Quantum bond vibrations in a C₁₆H₁₂²⁻ skeleton with one four-membered ring, one six-membered ring and one eight-membered ring

In a Su–Schrieffer–Heeger model without Coulomb terms, 18 π electrons in all, each of spin ½, move on 16 carbon atoms, bonded along 1–2–3–4–5–6–7–8–1, 4–10–9–5, 9–11–12–13–14–15–16–11. The one-electron matrix h has −t on each of the 18 bonds, and each t is the coordinate of its own untruncated oscillator, with the potential (t − 1)²/κ and the quantum ω. In units of an unstrained bond's hopping, κ = 1 and ω = 0.1. Enclose the ground energy E, counted from the free oscillators' zero-point energy.

Bounds are rounded outwards (lower ones down, upper ones up), and both terms of a bond's energy are rounded so as to lower it. The tables' gaps come from the printed numbers.

At t = 1, det(x + h) = (x − 1)(x + 1)(x¹⁴ − 17x¹² + 110x¹⁰ − 343x⁸ + 533x⁶ − 377x⁴ + 89x² − 4). The occupied Hückel levels are −2.467, −2.025, −1.717, −1.456, −1.168, −1.000, −0.569, −0.241, 0.241, which before rounding give −20.803. A Lewis structure that doubles 1–8, 2–3, 4–10, 5–9, 6–7, 11–16, 12–13, at t = 2, gives E ≤ −7·3 = −21.

At any geometry the electrons' energy is at least −tr|X| + 2μ, with X = h − μ, and tr|X| ≤ tr(A + XA⁻¹X)/2 for every matrix A > 0. That is quadratic in the t's, so H lies above a set of softened harmonic oscillators. For μ = 0 and a diagonal A, each atom adds −A/2. A bond gains −ct², with c the mean of 1/A on its two atoms, and its ground energy is −c/(1 − κc) + (ω/2)(√(1 − κc) − 1).
A = 2.5, as in McClelland's bound, gives E ≥ −16·1.25 − 18(0.6667 + 0.0113) = −32.204. Better, take A = 2.4 on the twelve atoms with two bonds and 2.8 on the four atoms with three bonds:
nine bonds of type 2–2: c = 5/12, 1 − κc = 7/12, energy −0.7143 − 0.0119
six bonds of type 2–3: c = 65/168, 1 − κc = 103/168, energy −0.6311 − 0.0109
three bonds of type 3–3: c = 5/14, 1 − κc = 9/14, energy −0.5556 − 0.01
So E ≥ −(12·2.4 + 4·2.8)/2 − 9·0.7262 − 6·0.642 − 3·0.5656 = −32.0846.

From above, relaxing the bonds to t = 1 + κp, with p the bond order, moves the levels to −3.72, −3.28, −2.73, −2.34, −1.87, −1.69, −1.07, −0.18, 0.18, at an elastic cost of 6.323. From the unrounded levels, that determinant gives E ≤ −27.082, and mixing in states with one phonon and one electron–hole pair gives E ≤ −27.167 (30 ms). The unrounded levels' HOMO–LUMO gap goes from 0.328 to 0.888. The tables give upper minus lower bound relative to the upper bound's gain over Hückel, here 6.364. The choice A = |X|, with μ at the Fermi level, makes the inequality exact at one geometry. At the relaxed one its diagonal is 2.10, 2.09, 2.13, 2.23, 2.18, 2.15, 2.06, 2.13, 2.26, 1.91, 2.49, 2.15, 2.24, 2.18, 2.24, 2.15. The first two rows are worked above, and the last bound is a separate certificate with a full matrix A.
A | E ≥ | gap
a number | −32.204 | 79%
by number of bonds | −32.0846 | 77%
|X| with every t ≈ 1.58 | no bound: the oscillators are unstable | undefined
|X| at the relaxed geometry | no bound: the oscillators are unstable | undefined
optimized (0.1 s) | −27.551 | 6.0%

The optimized A leaves frequencies of 0.09 to 0.80 times ω. Against the determinant it loses 0.469, 15% of that in the potential's minimum and 85% in zero-point energy, while the phonon admixture gains 0.085. Uncertified:
bonds | Hückel p | relaxed t | mean t in the lower bound
1–2 | 0.51 | 1.48 | 1.53
1–8 | 0.71 | 1.74 | 1.66
2–3 | 0.71 | 1.72 | 1.67
3–4 | 0.52 | 1.53 | 1.53
4–5 | 0.47 | 1.46 | 1.40
4–10 | 0.43 | 1.38 | 1.44
5–6 | 0.59 | 1.61 | 1.60
5–9 | 0.30 | 1.24 | 1.32
6–7 | 0.66 | 1.67 | 1.63
7–8 | 0.53 | 1.51 | 1.55
9–10 | 0.67 | 1.75 | 1.62
9–11 | 0.46 | 1.39 | 1.43
11–12, 11–16 | 0.58 | 1.60 | 1.58
12–13, 15–16 | 0.69 | 1.69 | 1.68
13–14, 14–15 | 0.65 | 1.65 | 1.64

one change | range of relaxed t | E ≥, relaxed A | E ≥, optimized A | E ≤ | gap
ω = 0.03 | as above | unstable | −27.266 | −27.109 | 2.5%
ω = 0.3 | as above | unstable | −28.293 | −27.309 | 15%
ω = 0.5 | as above | unstable | −28.958 | −27.426 | 23%
ω = 1 | as above | unstable | −30.438 | −27.655 | 41%
κ = 0.1 | 1.03 to 1.07 | −21.491 | −21.489 | −21.440 | 7.7%
κ = 0.2 | 1.06 to 1.14 | −22.173 | −22.169 | −22.076 | 7.3%
κ = 0.3 | 1.08 to 1.22 | −22.851 | −22.844 | −22.713 | 6.9%
κ = 1.2 | 1.28 to 1.92 | unstable | −28.912 | −28.442 | 6.2%
κ = 1.5 | 1.32 to 2.19 | unstable | −30.976 | −30.359 | 6.5%